Spin conditions in density-matrix bounds: H₂PO with P–H at 1.7 Å, (7e, 6o)

The model geometry is Cs, with these bond lengths in Å: P–O 1.52; each P–H 1.43. Angles: H1–P–H2 101°, H1–P–O 114°. From there P–H1 and P–H2 are set to 1.7 Å, the pieces moving rigidly. H is the Coulomb Hamiltonian of 7 electrons in the 6 natural orbitals of a ²A′ CASSCF/cc-pVDZ solution, with 9 inner orbitals (7 a′, 2 a″) kept full. This finite model is defined by its integrals in double precision, and its lower bounds say nothing about the continuum.

Orbitals (Cs labels; main atomic weights; outer means beyond the valence shells):
1 (a′): π(P–O); O 2p 55%, P 3p 34%
2 (a′): σ(P–O); O 2p 71%, P 3p 22%
3 (a″): O 2p
4 (a′): π*(P–O); O 2p 39%, P 3p 37%
5 (a″): partly outer
6 (a′): σ*(P–O); P 3p 36%, O 2p 20%, P 3s 14%, non-valence 17%

The determinant Φ with occupations |222100⟩ and unpaired spins up lies at −416.6571 hartree. E is H's lowest doublet eigenvalue, in millihartree (mEh) from there, and −E will be called the correlation energy. How much does each way of imposing the spin tighten the lower bound, and can the bounds order the doublet and the quartet of this H?

Energy bounds are rounded outwards (lower ones down, upper ones up). The gaps and percentages that follow come from the printed numbers.

⟨H⟩ is linear in the one- and two-electron density matrices (the moments), so its minimum under conditions that every state obeys is a lower bound, here certified in interval arithmetic. The minimizing moments are called the optimum. With annihilators a, occupations n = a†a and their total N, ⟨B†B⟩ ≥ 0 for any linear combination B of monomials aa (D), a†a† (Q) or a†a (G). For aaa (T1) or a†aa (T2), the three-electron terms cancel in ⟨B†B + BB†⟩ ≥ 0. T2′ is ⟨B†B + CC†⟩ ≥ 0, where C is of type a†aa and B adds single annihilators to it.

Full CI (108 ²A′ functions) gives a state Ψ with the leading weights |222100⟩ 0.961, |211111⟩ 0.0090, |121210⟩ 0.0081, |112201⟩ 0.0071, |220120⟩ 0.0061, |202102⟩ 0.0060 and occupations 1.983, 1.970, 1.968, 1.016, 0.032, 0.031. Ψ proves E ≤ −77.337 and is numerically exact, so a lower bound's gap to that is its own slack. The lowest quartet (⁴A′, led by |221110⟩ 0.811, |212101⟩ 0.101) is at most 497.231 and the lowest sextet (⁶A′, led by |121111⟩ 0.737, |211111⟩ 0.255) is at most 1054.7.

With only ⟨X(N − 7)⟩ = 0, for X = 1 or a†a, every spin is admitted. ⟨X(S_z − 1/2)⟩ = 0 admits every S ≥ 1/2. ⟨S²⟩ = 3/4 can also be put on spin-averaged moments. One can also fix ⟨S²⟩ together with any S_z of the doublet. In the top component, S_z = 1/2, which is Ψ's and has 4 ↑ and 3 ↓ electrons, ⟨S₋S₊⟩ = 3/4 − 1/2×3/2 = 0, so ⟨XS₊⟩ = 0 as well.

Lower bounds on E, with gaps over the correlation energy:
imposed | moments | DQG | DQG+T1 | DQG+T1+T2′ | seconds | ⟨S²⟩ at DQG
no spin | 204 | −82.06 (6.1%) | −79.90 (3.3%) | −77.764 (0.55%) | 0.07/0.1/0.6 | 0.74
S², averaged | 204 | −82.03 (6.1%) | −79.67 (3.0%) | −77.758 (0.54%) | 0.06/0.1/0.5 | 0.75
S_z = 1/2 alone | 500 | −79.60 (2.9%) | −78.879 (2.0%) | −77.638 (0.39%) | 0.2/0.5/2.6 | 0.75
S², S_z = 1/2, S₊ | 500 | −79.57 (2.9%) | −78.867 (2.0%) | −77.630 (0.38%) | 0.2/0.5/2.7 | 0.75

The top component closes 52% of the averaged DQG gap. In a true doublet, the projection theorem gives that component's n↑, n↓ = n/2 ± 2/3 ⟨s·S⟩ for an orbital with occupation n and spin s. At the DQG optima (uncertified):
orbital | n↑, n↓ in Ψ | top component | averaged n | averaged ⟨s·S⟩ | implied n↑, n↓
1 | 0.999, 0.984 | 0.999, 0.983 | 1.982 | 0.007 | 0.996, 0.986
2 | 0.984, 0.985 | 0.983, 0.984 | 1.967 | 0.003 | 0.986, 0.982
3 | 0.983, 0.985 | 0.982, 0.983 | 1.962 | 0.004 | 0.984, 0.978
4 | 1.000, 0.017 | 1.000, 0.019 | 1.019 | 0.739 | 1.002, 0.017
5 | 0.017, 0.015 | 0.018, 0.016 | 0.037 | 0.000 | 0.019, 0.019
6 | 0.016, 0.015 | 0.017, 0.015 | 0.034 | −0.002 | 0.016, 0.018
No doublet has n₄↑ = 1.002.

Even in the top component, the DQG optimum violates T1, for example on orbitals 1 [π(P–O)], 4 [π*(P–O)] and 6 [σ*(P–O)]. For B = a₆↓a₄↓a₁↓ (braces are anticommutators), {B†, B} = n₁↓n₄↓n₆↓ + (1−n₁↓)(1−n₄↓)(1−n₆↓) = 1 − n₁↓ − n₄↓ − n₆↓ + n₁↓n₄↓ + n₁↓n₆↓ + n₄↓n₆↓ has the mean 0.0002 in Ψ, but −0.0005 in that optimum. Alone, this inequality gains next to nothing.

There too, the DQG optimum violates T2, for example on orbitals 2 [σ(P–O)], 3 [O 2p], 5 [partly outer] and 6 [σ*(P–O)]. Take B₁ = a†₂↓a₆↑a₃↑ and B₂ = a†₆↓a₆↑a₅↑.
rounded mean of | Ψ | DQG
{B₁†, B₁} = (1−n₂↓)n₃↑n₆↑ + n₂↓(1−n₃↑)(1−n₆↑) = n₂↓ − n₂↓n₃↑ − n₂↓n₆↑ + n₃↑n₆↑ | 0.0175 | 0.0191
{B₂†, B₂} = n₅↑n₆↑(1−n₆↓) + (1−n₅↑)(1−n₆↑)n₆↓ | 0.0061 | 0.0050
{B₁†, B₂} = [n₆↑ + (1−n₆↑)]a†₃↑a†₆↓a₅↑a₂↓ = a†₃↑a†₆↓a₅↑a₂↓ | −0.0099 | −0.0105
In the last column the cross term's size exceeds the Cauchy–Schwarz limit √(0.0191×0.0050) = 0.0098. For B = B₁ + 2B₂, ⟨B†B + BB†⟩ = 0.0191 + 4×0.0050 − 4×0.0105 = −0.0029, against 0.0023 in Ψ. Alone, this 2×2 block gains next to nothing.

With averaged moments, the DQG optimum violates T1, for example on orbitals 1 [π(P–O)], 3 [O 2p], 4 [π*(P–O)] and 5 [partly outer]. Take B₁ = a₄↑a₃↑a₁↓ and B₂ = a₅↑a₄↓a₄↑.
rounded mean of | averaged Ψ | DQG
{B₁†, B₁} = n₁↓n₃↑n₄↑ + (1−n₁↓)(1−n₃↑)(1−n₄↑) = 1 − n₁↓ − n₃↑ − n₄↑ + n₁↓n₃↑ + n₁↓n₄↑ + n₃↑n₄↑ | 0.4925 | 0.4971
{B₂†, B₂} = n₄↑n₄↓n₅↑ + (1−n₄↑)(1−n₄↓)(1−n₅↑) | 0.0048 | 0.0017
{B₁†, B₂} = [n₄↑ + (1−n₄↑)]a†₁↓a†₃↑a₅↑a₄↓ = a†₁↓a†₃↑a₅↑a₄↓ | 0.0349 | 0.0441
In the last column the cross term's size exceeds the Cauchy–Schwarz limit √(0.4971×0.0017) = 0.0291. For B = B₁ − 8B₂, ⟨B†B + BB†⟩ = 0.4971 + 64×0.0017 − 16×0.0441 = −0.0997, against 0.2413 in the averaged Ψ.

The quartet is bounded with averaged moments and ⟨S²⟩ = 15/4. With the top component's bounds and the two trial energies, that encloses its height above the doublet.
conditions | quartet ≥ | at least | at most
DQG | 330.1 | 330.1 − (−77.337) = 407.437 | 497.231 − (−79.57) = 576.801
DQG+T1 | 339.9 | 339.9 − (−77.337) = 417.237 | 497.231 − (−78.867) = 576.098
DQG+T1+T2′ | 341.5 | 341.5 − (−77.337) = 418.837 | 497.231 − (−77.630) = 574.861
DQG proves that the doublet is the lower of the two in these orbitals, and the last rung pins the splitting to a width of 156.024, or 27% of the trial energies' difference.